Sturmian bounds for H₅⁴⁺ as a piece of the face-centred cubic lattice

Nuclei 1–5, each of charge 1, are fixed at (0,0,0), (1,0,1), (2,1,1), (3,1,0) and (3,2,1), in units of 1.2/√2. An electron in ℝ³, at distances r₁, …, r₅ from them, has H = −½Δ − 1/r₁ − … − 1/r₅ in atomic units. We enclose its ground energy E.

Bounds are rounded outwards (lower ones down, upper ones up), and the ratios Mv/v up for E's lower bound and down for its upper one. Gaps and percentages of −E come from the printed bounds.

The point group is C₁, and no two sites are equivalent. The table gives the distances Rᵢⱼ, the potential of the other charges Zⱼ, and ⟨H⟩ (rounded up) in each nucleus's own 1s orbital. Distances, overlaps and matrices are shown rounded, but used unrounded.
site | to 1 | to 2 | to 3 | to 4 | to 5 | Σ Zⱼ/Rᵢⱼ | 1s energy
1 | 0 | 1.2 | 2.08 | 2.68 | 3.17 | 2.00 | −2.30
2 | 1.2 | 0 | 1.2 | 2.08 | 2.4 | 2.56 | −2.69
3 | 2.08 | 1.2 | 0 | 1.2 | 1.2 | 2.98 | −2.95
4 | 2.68 | 2.08 | 1.2 | 0 | 1.2 | 2.52 | −2.65
5 | 3.17 | 2.4 | 1.2 | 1.2 | 0 | 2.40 | −2.55
Site 3 gives E ≤ −2.95, and merging all 5 units of charge gives E ≥ −12.5.

In the inner product of −½Δ + k²/2, k/rᵢ = Σₙ Pᵢₙ/n, where Pᵢₙ projects on the n² Sturmians of shell n about site i (hydrogen orbitals, all with exponent k). So H ≥ −k²/2 exactly when K = Σ ZᵢPᵢₙ/n is at most k (Birman–Schwinger). Past shell N, replacing 1/n by 1/(N+1) raises K and gives a lower bound on E, while replacing it by 0 gives an upper bound. As Σₙ Pᵢₙ = 1, either leaves a finite matrix.

For N = 1, K ≤ 2.5 + ½Σ ZᵢPᵢ₁, and that sum's nonzero eigenvalues are those of Mᵢⱼ = S(Rᵢⱼ)Zⱼ, with the overlap S(R) = (1+kR)e^(−kR). For a positive v, the top one lies between the least and greatest (Mv)ᵢ/vᵢ (Collatz–Wielandt). At k = 3.2, S(1.2) = 0.104, S(2.08) = 0.0099, S(2.4) = 0.0040, S(2.68) = 0.0018 and the rest are under 0.0005. Here are M and a v:
M | 1 | 2 | 3 | 4 | 5 | v | Mv/v
1 | 1 | 0.104 | 0.010 | 0.002 | <0.001 | 1 | 1.117
2 | 0.104 | 1 | 0.104 | 0.010 | 0.004 | 1 | 1.222
3 | 0.010 | 0.104 | 1 | 0.104 | 0.104 | 1 | 1.322
4 | 0.002 | 0.010 | 0.104 | 1 | 0.104 | 1 | 1.220
5 | <0.001 | 0.004 | 0.104 | 0.104 | 1 | 1 | 1.213
So K ≤ 2.5 + 1.322/2 ≤ 3.2, and E ≥ −5.12.
For the upper bound, K ≥ Σ ZᵢPᵢ₁. At k = 1.85, S(1.2) = 0.350, S(2.08) = 0.104, S(2.4) = 0.064, S(2.68) = 0.042 and S(3.17) = 0.019. Here are M and a v:
M | 1 | 2 | 3 | 4 | 5 | v | Mv/v
1 | 1 | 0.350 | 0.104 | 0.042 | 0.019 | 7 | 1.876
2 | 0.350 | 1 | 0.350 | 0.104 | 0.064 | 11 | 1.882
3 | 0.104 | 0.350 | 1 | 0.350 | 0.350 | 15 | 1.864
4 | 0.042 | 0.104 | 0.350 | 1 | 0.350 | 12 | 1.906
5 | 0.019 | 0.064 | 0.350 | 0.350 | 1 | 12 | 1.856
So K reaches 1.856 ≥ 1.85, and E ≤ −1.71125.

More shells, with k tuned, give these bounds in interval arithmetic.
N | functions | tail 5/(N+1) | lower | upper | gap/(−E) | time
1 | 5 | 5/2 | −4.90 | −1.73 | 94% | 50 ms
2 | 25 | 5/3 | −3.71 | −2.56 | 34% | 40 ms
3 | 70 | 5/4 | −3.48 | −3.06 | 12% | 50 ms
4 | 150 | 1 | −3.42 | −3.27 | 4.4% | 80 ms
6 | 455 | 5/7 | −3.393 | −3.362 | 0.92% | 0.3 s
8 | 1020 | 5/9 | −3.388 | −3.376 | 0.36% | 2.3 s
10 | 1925 | 5/11 | −3.3859 | −3.3797 | 0.18% | 5.8 s
From N = 6 to 10 the gap falls like N^−3.2. The upper bound passes site 3's −2.95 by N = 3. An uncertified Ritz calculation in 251 Gaussians gives −3.3835.

A cut only misprices the weight beyond it. Here, uncertified, are the N = 10 trial state's weights ⟨Pᵢₙ⟩ in percent, the Gaussians' ⟨1/rᵢ⟩ = −∂E/∂Zᵢ, and the same derivative of the N = 2 lower bound.
site | n=1 | 2 | 3 | 4 | 5 | 6 | n>6 | ⟨1/rᵢ⟩ | at N=2
1 | 3.5 | 12.3 | 25.8 | 28.6 | 17.0 | 6.1 | 6.7 | 0.522 | 0.747
2 | 19.2 | 29.8 | 29.0 | 14.9 | 3.8 | 1.4 | 1.9 | 0.832 | 0.950
3 | 54.3 | 34.3 | 9.0 | 1.1 | 0.6 | 0.2 | 0.5 | 1.28 | 1.44
4 | 25.5 | 38.7 | 25.2 | 6.4 | 2.1 | 0.7 | 1.4 | 0.950 | 1.20
5 | 19.5 | 35.4 | 29.2 | 9.8 | 3.0 | 1.2 | 1.9 | 0.863 | 1.15
So ⟨−½Δ⟩ ≈ −3.384 + 0.522 + 0.832 + 1.28 + 0.950 + 0.863 ≈ 1.1. Cutting only some sites from 6 shells to 2 drops the lower bound from −3.393 to −3.537 for {1} (4.3% of −E), −3.444 for {2} (1.5%), −3.433 for {5} (1.2%), −3.420 for {4} (0.80%) and −3.401 for {3} (0.24%).

Taking one nucleus away, with the others fixed, releases its repulsion less the rise in E:
removed | N | new E | repulsion lost | net energy released
1 | 10 | [−2.9143, −2.9102] | [2.0021, 2.0022] | [1.526, 1.537]
2 | 8 | [−2.710, −2.697] | [2.5644, 2.5645] | [1.875, 1.895]
3 | 8 | [−2.331, −2.319] | [2.9811, 2.9812] | [1.914, 1.933]
4 | 10 | [−2.6170, −2.6116] | [2.5204, 2.5205] | [1.746, 1.758]
5 | 11 | [−2.6924, −2.6886] | [2.3983, 2.3984] | [1.701, 1.712]
Losing nucleus 3 provably releases most among these.